A spin glass with unequal bonds on the kagome lattice, repeating every 12 sites

The infinite kagome lattice consists of the integer points (x, y) with x and y not both even, with metric R² = x² + xy + y². Spins σ = ±1 have H = −Σ J σσ′, with bonds on the pairs at R² = 1. The couplings have periods (4,0) and (0,4). A cell's sites are a (1,0), b (3,0), c (0,1), d (1,1), e (2,1), f (3,1), g (1,2), h (3,2), i (0,3), j (1,3), k (2,3), l (3,3). Two letters name a bond, which may cross into the next cell. Unless listed, J = 1.

Sample 1: J = −1 on ak, bi, eg; J = 2 on gj, hl, il; J = −3 on aj, be, bf, cd; J = 3 on de, gi.
Sample 2: J = −1 on bf, bi, cf, eg; J = −2 on ac, bl, dg; J = 2 on ch, gi, gj, il; J = 3 on aj, be, fh.
Sample 3: J = −1 on bf, ch, dg, ij; J = −2 on kl; J = 2 on aj, gj, il, jk; J = −3 on bi, fh; J = 3 on ad, ak, cd, de, hk.
Sample 4: J = −1 on ac, aj, be, gj, hk; J = 2 on bi, cf, ef, jk; J = −3 on ak, bl; J = 3 on ad, cd, gi, il, kl.

Bound each sample's ground-state energy per cell, E₀, over all configurations of the infinite lattice.

Per cell, E = −S + 2W, where S is the sum of the strengths |J|, and W is that sum over the broken (positive) terms. A loop with a negative product of J is frustrated: it must break a bond. If such loops are weighted so that those through each term add to at most its strength, their total weight is at most W. Those tried here repeat no letter, and loops must close in the infinite lattice.

Sample 1 has S = 39. Its shortest candidates have 3 terms (acd, bil, deg), and the best weights give W ≥ 3. Breaking ac, bi, dg in every cell would pay for these, but gives efhkjg no break. Allowing up to 6 terms (6 candidates) gives 4.
The certificate puts weight 1 on acd, bil, cdgilh, efhkjg. So E₀ ≥ −39 + 2·4 = −31.
Setting σ = +1 only on b, c, and reversing all spins with each step of (4,0) or (0,4), breaks ac, eg, il, so W = 4 and E₀ = −31. The shortest loops proved 75% of W. A ground state can break terms with spare strength only at zero density, and here these are aj, ak, be, bf, cd, cf, de, gi, gj, hl, ij, kl.

Sample 2 has S = 37. Its shortest candidates have 3 terms (acd, bef, cfh), and the best weights give W ≥ 3. Breaking ad, bf, cf in every cell would pay for these, but gives cdgilh no break. Allowing up to 6 terms (6 candidates) gives 4.
The certificate puts weight 1 on bef, cfh, adeblk, cdgilh. So E₀ ≥ −37 + 2·4 = −29.
Setting σ = +1 only on b, c, d, e breaks ad, ch, ef, so W = 4 and E₀ = −29. The shortest loops proved 75% of W. Strength is spare on ac, aj, be, bi, bl, dg, eg, fh, gi, gj, hk, ij, il, jk.

Sample 3 has S = 43. Its shortest candidates have 3 terms (bef, bil, deg, gij, hkl), and the best weights give W ≥ 5.
The certificate puts weight 1 on bef, bil, deg, gij, hkl. So E₀ ≥ −43 + 2·5 = −33.
Setting σ = +1 only on g, h, j, k, and reversing all spins with each step of (0,4), breaks bf, bl, eg, gi, hl, so W = 5 and E₀ = −33. Strength is spare on ac, ad, aj, ak, bi, cd, cf, ch, de, fh, gj, hk, il, jk, kl.

Sample 4 has S = 42. Its shortest candidates have 3 terms (acd, bef, bil, gij, hkl), and the best weights give W ≥ 6.
The certificate puts weight 2 on bil; 1 on acd, bef, gij, hkl. So E₀ ≥ −42 + 2·6 = −30.
Setting σ = +1 on the whole cell, and reversing all spins with each step of (0,4), breaks ac, be, bi, gj, hk, so W = 6 and E₀ = −30. Strength is spare on ad, aj, ak, bl, cd, cf, ch, de, dg, ef, eg, fh, gi, il, jk, kl.

All this took 0.1 s.